A particle in a polyiamond of 17 triangles

·· ·· ▼A ▲B ▼C ··
▲D ▼E ▲F ▼G ▲H ▼I
▼J ▲K ▼L ▲M ▼N ▲O
·· ▼P ·· ▼Q ·· ··

These equilateral triangles of side 1 are joined along their common edges. Bound the lowest eigenvalue λ₁ of the continuum −∇² with hard walls. Which corners limit the accuracy?

Bounds are rounded outwards (lower ones down, upper ones up), and the tabulated levels μ are rounded down. Gaps come from the printed bounds.

The area is 17√3/4, so Faber–Krahn gives λ₁ ≥ 2.468. Along the three lattice directions, chord lengths ℓ are at most (4, 3, 3) in F, G and L; (3, 3, 3) in H, M and N; (4, 3, 2) in B and K. Each chord costs at least π²/ℓ², |∇ψ|² is 2/3 of the three squared derivatives' sum, and no triangle, listed or not, has a smaller Σ1/ℓ² than the first, so λ₁ ≥ (2π²/3)(1/16 + 1/9 + 1/9) ≥ 1.873.

Crouzeix–Raviart functions are linear on each triangle and match only at edge midpoints. Their lowest level μ obeys μu = 16u − 4s, where s sums u over the other edges of an edge's two triangles. By Collatz–Wielandt, the largest s/u for any positive u on the 18 inner edges bounds μ from below:

edge | u | s | s/u ≤
AB | 25 | 25 + 59 = 84 | 3.360
BC | 25 | 25 + 59 = 84 | 3.360
BG | 59 | 25 + 25 + 78 + 71 = 199 | 3.373
DE | 21 | 16 + 53 = 69 | 3.286
DJ | 16 | 21 + 33 = 54 | 3.375
EF | 53 | 21 + 78 + 80 = 179 | 3.378
FG | 78 | 59 + 53 + 80 + 71 = 263 | 3.372
FL | 80 | 53 + 78 + 64 + 74 = 269 | 3.363
GH | 71 | 59 + 78 + 40 + 63 = 240 | 3.381
HI | 40 | 71 + 63 = 134 | 3.350
HN | 63 | 71 + 40 + 64 + 38 = 213 | 3.381
JK | 33 | 16 + 64 + 29 = 109 | 3.304
KL | 64 | 80 + 33 + 29 + 74 = 216 | 3.375
KP | 29 | 33 + 64 = 97 | 3.345
LM | 74 | 80 + 64 + 64 + 41 = 249 | 3.365
MN | 64 | 63 + 74 + 41 + 38 = 216 | 3.375
MQ | 41 | 74 + 64 = 138 | 3.366
NO | 38 | 63 + 64 = 127 | 3.343

So μ ≥ 16 − 4×71/21 = 52/21, from HN. Liu's bound 1/λ₁ ≤ 1/μ + (0.1893h)² allows for what such functions miss on triangles of side h. With h = 1 it gives λ₁ ≥ 2.274. From above, take a continuous piecewise linear ψ with these values on the lattice with h = 1/2, where dots lie on the wall:

         ·   ·   ·   ·   ·
           ·   2   2   ·
     ·   ·   ·   7   ·   ·   ·
   ·   8  13  16  13   5   ·
 ·   7  15  20  19  12   ·
   ·   9  14  16  13   5   ·
     ·   5   ·   6   ·   ·   ·
       ·   ·   ·   ·
         ·       ·

With Σψ² = 2707 and Σψψ′ = 6238 over neighbouring pairs, λ₁ ≤ 32(8121 − 6238)/(8121 + 6238) ≤ 4.197. On finer meshes, the same two methods give:

h | edges | μ | lower | upper | gap/upper | time
1/2 | 87 | 3.14838 | 3.062 | 4.189 | 27% | 10 ms
1/4 | 378 | 3.397 | 3.371 | 3.780 | 11% | 20 ms
1/8 | 1572 | 3.497 | 3.490 | 3.648 | 4.3% | 40 ms
1/16 | 6408 | 3.538 | 3.536 | 3.600 | 1.8% | 0.3 s (also bounding λ₂ to λ₅)

The finest mesh also proves λ₂ ≥ ρ = 7.13. For a normalized trial state u of energy Λ < ρ and a field σ with div σ = −Λu, let η² = ∫|σ − ∇u|². Lehmann–Goerisch gives 1/λ₁ ≤ 1/Λ + ρη²/(Λ²(ρ − Λ)).

degree | triangles | η² | lower | upper Λ | gap/upper | time
2 | 68 | 0.116 | 3.42 | 3.65 | 6.3% | 10 ms
4 | 68 | 0.030 | 3.527 | 3.587 | 1.7% | 20 ms
2 | 168, graded | 0.017 | 3.548 | 3.5827 | 0.97% | 20 ms
4 | 268, graded | 0.000141 | 3.56745 | 3.567741 | 0.0082% | 50 ms

At a corner of angle θ, ψ grows as r to the power 180°/θ. With degree 4 and no grading, the small triangles that touch singular corners hold these shares of η²:

corner shared by | angle | exponent | share
KLMPQ | 300° | 3/5 | 38.7%
ABEFG | 300° | 3/5 | 32.4%
BCGHI | 300° | 3/5 | 21.6%
MNOQ | 240° | 3/4 | 3.6%
HINO | 240° | 3/4 | 3.3%
the other two together | – | – | 0.1%

The rest of the mesh holds 0.3%.